Sums of squares for a spin-½ chain of period two with XZX, XIZ, YY and X terms

Each cell n ∈ ℤ has two spins ½, with Pauli matrices (Xₙ, Yₙ, Zₙ) and (X′ₙ, Y′ₙ, Z′ₙ), and

H = Σₙ [X′ₙZₙ₊₁X′ₙ₊₁ − 0.25 XₙZₙ₊₁ − Y′ₙYₙ₊₁ + 2 X′ₙ].

Bound the ground-state energy per cell, e, by writing H as a constant plus squares.

Bounds are rounded outwards (lower ones down, upper ones up), but values after ≈ are rounded to the nearest. Gaps come from the printed numbers.

Term by term, e ≥ −4.25. Anticommuting terms do better: (X′₁Z₂X′₂ − 0.25X₂Z₃)² = 1.0625 and (−Y′₁Y₂ + 2X′₁)² = 5, so e ≥ −√1.0625 − √5 ≥ −3.267.

A square A†A has a nonnegative mean, and a Pauli string's lies in [−1, 1]. Write ≃ for equality once summed over translates.
A = 3Y′₁ − 3iZ′₁ − Y₂ has A†A = 19 + 18X′₁ − 6Y′₁Y₂.
B = 9 − 3Y′₂Y₃ − 2X₂Z₃ + 8X′₁Z₂X′₂ has B†B = 158 − 54Y′₂Y₃ − 36X₂Z₃ + 144X′₁Z₂X′₂ ≃ 158 − 54Y′₁Y₂ − 36X₁Z₂ + 144X′₁Z₂X′₂.
The summand of H is then ≃ (5/48) A†A + (1/144) B†B − 443/144 + (1/8) X′₁, so e ≥ −443/144 − 1/8 = −461/144 ≈ −3.2014.

A better choice:
C = 7Y′₁ − 7iZ′₁ − 2Y₂ has C†C = 102 + 98X′₁ − 28Y′₁Y₂.
D = 3 + 3X′₁ − Y′₁Y₂ has D†D = 19 + 18X′₁ − 6Y′₁Y₂.
E = 9 − 3Y′₂Y₃ − 2X₂Z₃ + 8X′₁Z₂X′₂ has E†E = 158 − 54Y′₂Y₃ − 36X₂Z₃ + 144X′₁Z₂X′₂ ≃ 158 − 54Y′₁Y₂ − 36X₁Z₂ + 144X′₁Z₂X′₂.
The summand of H is then ≃ (1/112) C†C + (1/16) D†D + (1/144) E†E − 3221/1008, so e ≥ −3221/1008 ≈ −3.1954.

Matrix-product states of bond dimension χ give e ≤ −3.188617 (χ = 2) and −3.188662 (χ = 4 to 32). From its unrounded means, the best has ⟨C†C⟩ = 0.164, ⟨D†D⟩ = 0.0297 and ⟨E†E⟩ = 0.498. With their weights these contribute 0.00146 + 0.00186 + 0.00346 = 0.00678, which up to rounding is its excess over −3221/1008. The best product state found has −3.029166, which puts the correlation energy at about 0.159496. Gaps to −3.188662 below are fractions of that.

A semidefinite program finds the best squares built from all strings, of limited length, in a window of sites (ordered 1, 1′, 2, …), with leftover terms of H bounded by their size:

most factors | most sites spanned | window | strings | e ≥ | gap | time
1 | 1 | 4 | 13 | −3.487 | 187% | 0.02 s
1 | 1 | 12 | 37 | −3.487 | 187% | 0.04 s
2 | 2 | 4 | 40 | −3.226 | 23% | 0.04 s
2 | 2 | 10 | 112 | −3.18881 | 0.093% | 0.8 s
2 | 3 | 6 | 100 | −3.188676 | 0.0088% | 0.3 s
3 | 3 | 4 | 112 | −3.1915 | 1.8% | 0.2 s
3 | 3 | 6 | 208 | −3.188673 | 0.0069% | 3 s
2 | 3 | 10 | 184 | −3.188665 | 0.0019% | 6 s

So −3.188665 ≤ e ≤ −3.188662. The lower bound comes from the row (2, 3, 10), by a separate certificate that is not printed.

uncertified mean | best row's optimum | trial state
X′ₙZₙ₊₁X′ₙ₊₁ | −0.927 | −0.927
XₙZₙ₊₁ | 0.204 | 0.204
Y′ₙYₙ₊₁ | 0.310 | 0.310
X′ₙ | −0.951 | −0.951